Anisotropic Rabi model with a Kerr term: sixth level of a sector

A doublet (σz = ±1, σ₊ = σ₋† = |↑⟩⟨↓|) couples to an untruncated oscillator a. In units of a's quantum,
H = a†a + 1.5σz + 0.2a†²a² + 0.8(aσ₊ + a†σ₋) + 1.5(a†σ₊ + aσ₋).
Enclose the sixth-lowest eigenvalue E among the states that H connects to |0,↓⟩ (no quanta).

Bounds are rounded outwards (lower ones down, upper ones up). Gaps come from the printed numbers.

aσ₊ annihilates |0,↓⟩, and a†σ₊ and a†σ₋ alternately generate |0,↓⟩, |1,↑⟩, |2,↓⟩, |3,↑⟩, |4,↓⟩, …. In this chain d(n) = ⟨n|H|n⟩ and β(n) = ⟨n−1|H|n⟩², counting sites from 0.
|2j,↓⟩: d(2j) = 2j − 1.5 + 0.2(2j)(2j−1) = 0.8j² + 1.6j − 1.5, β(2j) = 0.64(2j).
|2j+1,↑⟩: d(2j+1) = (2j+1) + 1.5 + 0.2(2j+1)(2j) = 0.8j² + 2.4j + 2.5, β(2j+1) = 2.25(2j+1).
Thus d = −1.5, 2.5, 0.9, 5.7, 4.9, 10.5, 10.5, 16.9, … and β = 0, 2.25, 1.28, 6.75, 2.56, 11.25, 3.84, 15.75, ….

For any weight q > 0, a link can lower the energy by at most qψ(n)² + (β/q)ψ(n−1)², by a completed square. So H ≥ diag R, with R(n) = d(n) − q(n) − β(n+1)/q(n+1) and q(0) = 0. For the tail, q(2j) = 0.8(2j) and q(2j+1) = 2j+1 give
R(2j) = 0.8j² + 1.6j − 1.5 − 0.8(2j) − 2.25 = 0.8j² − 3.75,
R(2j+1) = 0.8j² + 2.4j + 2.5 − (2j+1) − 0.8 = 0.8j² + 0.4j + 0.7.
Beyond site 10, R(n) ≥ R(11) = 22.7 ≥ x = 8.16, so there the pivots of H − x, eliminated inwards by p(n) = d(n) − x − β(n+1)/p(n+1), are at least q(n). From q(11) = 11, rounding down:
p(10): 18.34 − 24.75/11 → 16.09
p(9): 16.74 − 6.4/16.09 → 16.342
p(8): 9.54 − 20.25/16.342 → 8.3
p(7): 8.74 − 5.12/8.3 → 8.123
p(6): 2.34 − 15.75/8.123 → 0.401
p(5): 2.34 − 3.84/0.401 → −7.237
p(4): −3.26 + 11.25/7.237 → −1.706
p(3): −2.46 + 2.56/1.706 → −0.96
p(2): −7.26 + 6.75/0.96 → −0.229
p(1): −5.66 + 1.28/0.229 → −0.071
p(0): −9.66 + 2.25/0.071 → 22.03
With five negative pivots, Sylvester's law of inertia allows at most five levels below x, so E ≥ 8.16.

Cutting the chain after site 10 can only raise each level (Ritz). At x = 8.162, rounding up:
p(10): 18.338 → 18.338
p(9): 16.738 − 6.4/18.338 → 16.389
p(8): 9.538 − 20.25/16.389 → 8.303
p(7): 8.738 − 5.12/8.303 → 8.122
p(6): 2.338 − 15.75/8.122 → 0.399
p(5): 2.338 − 3.84/0.399 → −7.286
p(4): −3.262 + 11.25/7.286 → −1.717
p(3): −2.462 + 2.56/1.717 → −0.971
p(2): −7.262 + 6.75/0.971 → −0.31
p(1): −5.662 + 1.28/0.31 → −1.532
p(0): −9.662 + 2.25/1.532 → −8.193
Six are negative, so E < 8.162.

Likewise, with more digits and enough sites to converge, for levels 1 to 7:
level | uncoupled | lower | upper
1 | −1.5 | −2.0702 | −2.0701
2 | 0.9 | −0.5337 | −0.5336
3 | 2.5 | 2.7183 | 2.7184
4 | 4.9 | 3.3884 | 3.3885
5 | 5.7 | 7.0721 | 7.0722
6 | 10.5 | 8.1603 | 8.1604
7 | 10.5 | 12.5580 | 12.5581
Levels 3 and 4 stay at least 0.670 apart.

Levels 5 to 7 have the mean spacing D ≈ 2.74. Each row is a separate certificate, whose pivots keep more digits than the worked ones.
last site kept | lower (pivots) | upper (chain cut there) | gap/D | time
5 | 3.45 (tail) | 12.16 | 3.2 | 4 ms
6 | 7.96 | 9.53 | 0.57 | 4 ms
7 | 8.13 | 8.25 | 0.044 | 4 ms
9 | 8.16002 | 8.16064 | 2.3e-4 | 4 ms
10 | 8.160339 | 8.160377 | 1.4e-5 | 9 ms
12 | 8.160362001 | 8.160362016 | 5.5e-9 | 4 ms
(tail): set by the least R further out.

The uncertified eigenvector's largest weights are 57% on |6,↓⟩, 14% on |7,↑⟩ and 13% on |3,↑⟩, with ⟨a†a⟩ ≈ 5.46 and ⟨σz⟩ ≈ −0.422.